Order of two Bloch levels at Γ in a hexagonal lattice with space group P6̄m2

A particle in the infinite continuum has H = −∇² + V, with

V = 0.1 C₁ + 0.2 C₂
C₁ = [cos x + cos y + cos(x − y)] cos z
C₂ = [sin x − sin y − sin(x − y)] cos z

The coordinates are the phases bᵢ·r of the cell's reciprocal basis, so ∇² = ∂x² + ∂x∂y + ∂y² + 0.5∂z², with energies in units of ħ²b₁²/2m. Reciprocal vectors G = (h, j, l) have integer entries, and |G|² = h² + hj + j² + 0.5l².

At Bloch vector k = (0, 0, 0), sector A is even under (x, y, z) → (−x + y, y, z), and odd under (−y, −x, −z). Sector B is even under (−y, −x, z) and (−y, x − y, −z). Bound their lowest levels, E_A and E_B, and Δ = E_B − E_A.

Bounds are rounded outwards (lower ones down, upper ones up). Percentages, and bounds on Δ for this V, come from the printed numbers.

Term by term V ≥ −(0.1×3 + 0.2×3) = −0.9, and subdividing the cell proves V ≥ v = −0.67.

Sector A has symmetrized waves of kinetic energy 0.5, 1.5, 1.5, …, of which three are needed.

function | kinetic energy t | mean square
f₁ = sin z | 0.5 | 1/2
f₂ = [sin x − sin y − sin(x − y)] sin 2z | 3 | 3/4
f₃ = [cos x + cos y + cos(x − y)] sin 2z | 3 | 3/4

C₁f₁ = (1/2) f₃
C₂f₁ = (1/2) f₂
Vf₁ = 0.1 f₂ + 0.05 f₃

So f₁ has energy θ = 0.5, and squared couplings (after normalization) w₂ = 0.1²×(3/2) = 0.015 and w₃ = 0.05²×(3/2) = 0.00375. W = V − v is nonnegative with mean 0.67 in f₁, so Cauchy–Schwarz gives W ≥ |Wf₁⟩⟨Wf₁|/⟨f₁, Wf₁⟩ (Aronszajn). This rank-one term lifts the lowest level of −∇² + v from −0.17 to at least E, for any E between that and the next level, 0.83, at which Σ w/(t + v − E) ≤ 0.67²/(E + 0.17) − 0.67. At E = 0.489 the left side is 0.01875/1.841 ≤ 0.0102 and the right is at least 0.0111, so E_A ≥ 0.489. V averages 0 in f₂, so f₁ + u f₂ has energy (0.5 + 0.3 u + 4.5 u²)/(1 + 1.5 u²), and u = −0.04 gives E_A ≤ 0.495.

Sector B starts at t = 0, 0.5, 1, …, of which three are needed.

function | t | mean square
g₁ = 1 | 0 | 1
g₂ = [cos x + cos y + cos(x − y)] cos z | 1.5 | 3/4
g₃ = [sin x − sin y − sin(x − y)] cos z | 1.5 | 3/4

C₁g₁ = g₂
C₂g₁ = g₃
Vg₁ = 0.1 g₂ + 0.2 g₃

Here θ = 0, and w₂ = 0.1²×(3/4) = 0.0075 and w₃ = 0.2²×(3/4) = 0.03. Now W has mean 0.67, and E = −0.18 lies between −0.67 and −0.17. The sum is 0.0375/1.01 ≤ 0.038, against 0.67²/0.49 − 0.67 ≥ 0.246, so E_B ≥ −0.18. V averages 0 in g₃, so g₁ + u g₃ has energy (0.3 u + 1.125 u²)/(1 + 0.75 u²), and u = −0.13 gives E_B ≤ −0.01.

So far −0.675 ≤ Δ ≤ −0.499, which already puts B lower. Now let P project on a sector's n functions of least kinetic energy, listed above or not. Ritz's upper bound ignores the rest. Schur's lower bound keeps the couplings to them, but lowers V to −0.67 among them. Aronszajn's lowers W = V + 0.67 ≥ 0 to WP(PWP)⁻¹PW, and also bounds the second level, which Temple's inequality needs.

sector | n | Ritz (upper) | Schur | Aronszajn | Temple | (upper − best lower)/splitting | time
A | 1 | 0.500 | 0.489 | 0.489 | 0.443 | 2.1% | 5 ms
A | 3 | 0.500 | 0.489 | 0.489 | 0.475 | 2.1% | 4 ms
A | 7 | 0.492473 | 0.492436 | 0.492436 | 0.492313 | 0.0071% | 4 ms
A | 18 | 0.4924424 | 0.4924410 | 0.4924410 | 0.4924319 | 0.00027% | 5 ms
B | 1 | 0.00 | −0.18 | −0.18 | no bound | 35% | 4 ms
B | 4 | 0.000 | −0.045 | −0.040 | −0.090 | 7.7% | 4 ms
B | 10 | −0.025390 | −0.025491 | −0.025489 | −0.026283 | 0.019% | 6 ms
B | 23 | −0.02547750 | −0.02547795 | −0.02547794 | −0.02548438 | 8.5×10⁻⁵% | 6 ms

Hence −0.51792034 ≤ Δ ≤ −0.51791850, and B is lower. Among all the levels at this k (uncertified), E_A is band 3 and E_B is band 1.

First-order perturbation theory gives Δ = −0.5. Second order gives 0.5 − 0.01875/2.5 ≈ 0.492500 for A, which is provably too high, by about 0.011% of |Δ|. For B it gives 0 − 0.0375/1.5 ≈ −0.025000, which is provably too high, by about 0.092% of |Δ|.

With λV in place of V, the two unrounded second-order sums predict Δ ≈ −0.5 − 0.0175 λ².

λ | predicted | certified Δ
−1 | −0.518 | [−0.518, −0.517]
0.25 | −0.501 | [−0.502, −0.501]
0.5 | −0.504 | [−0.505, −0.504]
1 | −0.518 | [−0.518, −0.517]
2 | −0.570 | [−0.579, −0.578]
4 | −0.780 | [−0.933, −0.932]